Building the Kantorovich potential of six electrons on 8 sites of a square lattice

A finite lattice model has six electrons, at most two per site. The sites are A (3,0), B (3,1), C (1,2), D (2,2), E (3,2), F (0,3), G (1,3), H (1,4):

        A
        B
    C D E
  F G
    H

The screened pair energy 100 exp(−r/5)/r is rounded to w = 82, 53, 34, 29, 20, 17, 13, 10, 9 at squared distances r² = 1, 2, 4, 5, 8, 10, 13, 18, 20. A pair on one site has w = 250. The mean occupations are ρ = A 0.6, B 1, C 0.6, D 0.8, E 0.8, F 0.8, G 1, H 0.4. A plan is a mixture of configurations (lists of occupied sites) with these means, and V is the least mean repulsion of any plan. No quantum state with these occupations has less.

The pair energies are
    A   B   C   D   E   F   G   H
A 250  82  20  29  34  10  13   9
B     250  29  53  82  13  20  13
C         250  82  34  53  82  34
D             250  82  29  53  29
E                 250  17  29  20
F                     250  82  53
G                         250  82
H                             250

Given any potential u on the sites, call a configuration's repulsion minus its sum of u its net energy. If c is the lowest of the 784 net energies, averaging gives V ≥ c + Σ u_i ρ_i. Start from the potential of ρ less the one unit of charge nearest the site (its own first), rounded: u = A 136, B 210, C 239, D 257, E 223, F 174, G 241, H 153. The lowest is ACDEFH, with c = 535 − 136 − 239 − 257 − 223 − 174 − 153 = −647, so V ≥ −647 + 1260.4 = 613.4.

If every lowest configuration has at most k electrons in a set S, but ρ(S) > k, raising u on S by δ gains δ(ρ(S) − k), until a fuller configuration ties. Each step scans many sets for an S with a large gain. It lists the configurations that are lowest, then one that ties with them soonest and its present net energy.
1. S = BDG has ρ = 2.8 but gets 1 from ACDEFH. BCDEFH has 2 there, at 623 − 210 − 239 − 257 − 223 − 174 − 153 = −633, so δ = 14. Now u = (136, 224, 239, 271, 223, 174, 255, 153), c = −661, V ≥ 638.6.
2. S = G has ρ = 1 but gets none from ACDEFH, BCDEFH. ABDEFG has 1 there, at 628 − 136 − 224 − 271 − 223 − 174 − 255 = −655, so δ = 6. Now u = (136, 224, 239, 271, 223, 174, 261, 153), c = −661, V ≥ 644.6.
3. S = GH has ρ = 1.4 but gets 1 from ABDEFG, ACDEFH, BCDEFH. ABCDGH has 2 there, at 630 − 136 − 224 − 239 − 271 − 261 − 153 = −654, so δ = 7. Now u = (136, 224, 239, 271, 223, 174, 268, 160), c = −668, V ≥ 647.4.
4. S = CFG has ρ = 2.4 but gets 2 from ABCDGH, ABDEFG, ACDEFH, BCDEFH. ABCEFG has 3 there, at 600 − 136 − 224 − 239 − 223 − 174 − 268 = −664, so δ = 4. Now u = (136, 224, 243, 271, 223, 178, 272, 160), c = −676, V ≥ 649.
5. S = FGH has ρ = 2.2 but gets 2 from ABCDGH, ABCEFG, ABDEFG, ACDEFH, BCDEFH. ABDFGH has 3 there, at 570 − 136 − 224 − 271 − 178 − 272 − 160 = −671, so δ = 5. Now u = (136, 224, 243, 271, 223, 183, 277, 165), c = −686, V ≥ 650.
6. S = BCDEG has ρ = 4.2 but gets at most 4 from ABCDGH, ABCEFG, ABDEFG, ABDFGH, ACDEFH, BCDEFH, BDEFGH. BCDEFG has 5 there, at 740 − 224 − 243 − 271 − 223 − 183 − 277 = −681, so δ = 5. Now u = (136, 229, 248, 276, 228, 183, 282, 165), c = −706, V ≥ 651.

The lowest configurations can now be mixed into ρ, and such a plan attains the bound:
probability | configuration | repulsion | sum of u
0.2 | ABCDGH | 630 | 1336
0.2 | ABCEFG | 600 | 1306
0.2 | ABDEFG | 628 | 1334
0.2 | BCDEFG | 740 | 1446
0.2 | BDEFGH | 657 | 1363
Hence V = 0.2·630 + 0.2·600 + 0.2·628 + 0.2·740 + 0.2·657 = 651, which is 628.44 below the mean field, ½Σ_ij w_ij ρ_i ρ_j = 1279.44. Relative to that 628.44, the gap was 6.0% initially, 2.0% after step 1, 0.57% after step 3 and 0.16% after step 5.

Since c doesn't depend on ρ, the same u is a tangent bound for every other density:
charge moved | tangent bound | exact | an optimal plan
0.2 from F to G | 651 + 0.2·99 = 670.8 | 693.8 | 0.2 ABCDGH + 0.2 ABCEFG + 0.2 ABDEGG + 0.2 BCDEFG + 0.2 BDEFGH
0.4 from C to A | 651 − 0.4·112 = 606.2 | 607.4 | 0.6 ABDEFG + 0.2 ABCEGH + 0.2 ABDFGH
0.4 from E to C | 651 + 0.4·20 = 659 | 662.6 | 0.4 ABCDFG + 0.2 ABCDGH + 0.2 BCDEFG + 0.2 BCEFGH
0.6 from G to E | 651 − 0.6·54 = 618.6 | 715.6 | 0.4 ABDEFG + 0.2 ABCDEH + 0.2 BCDEEF + 0.2 BCEEFH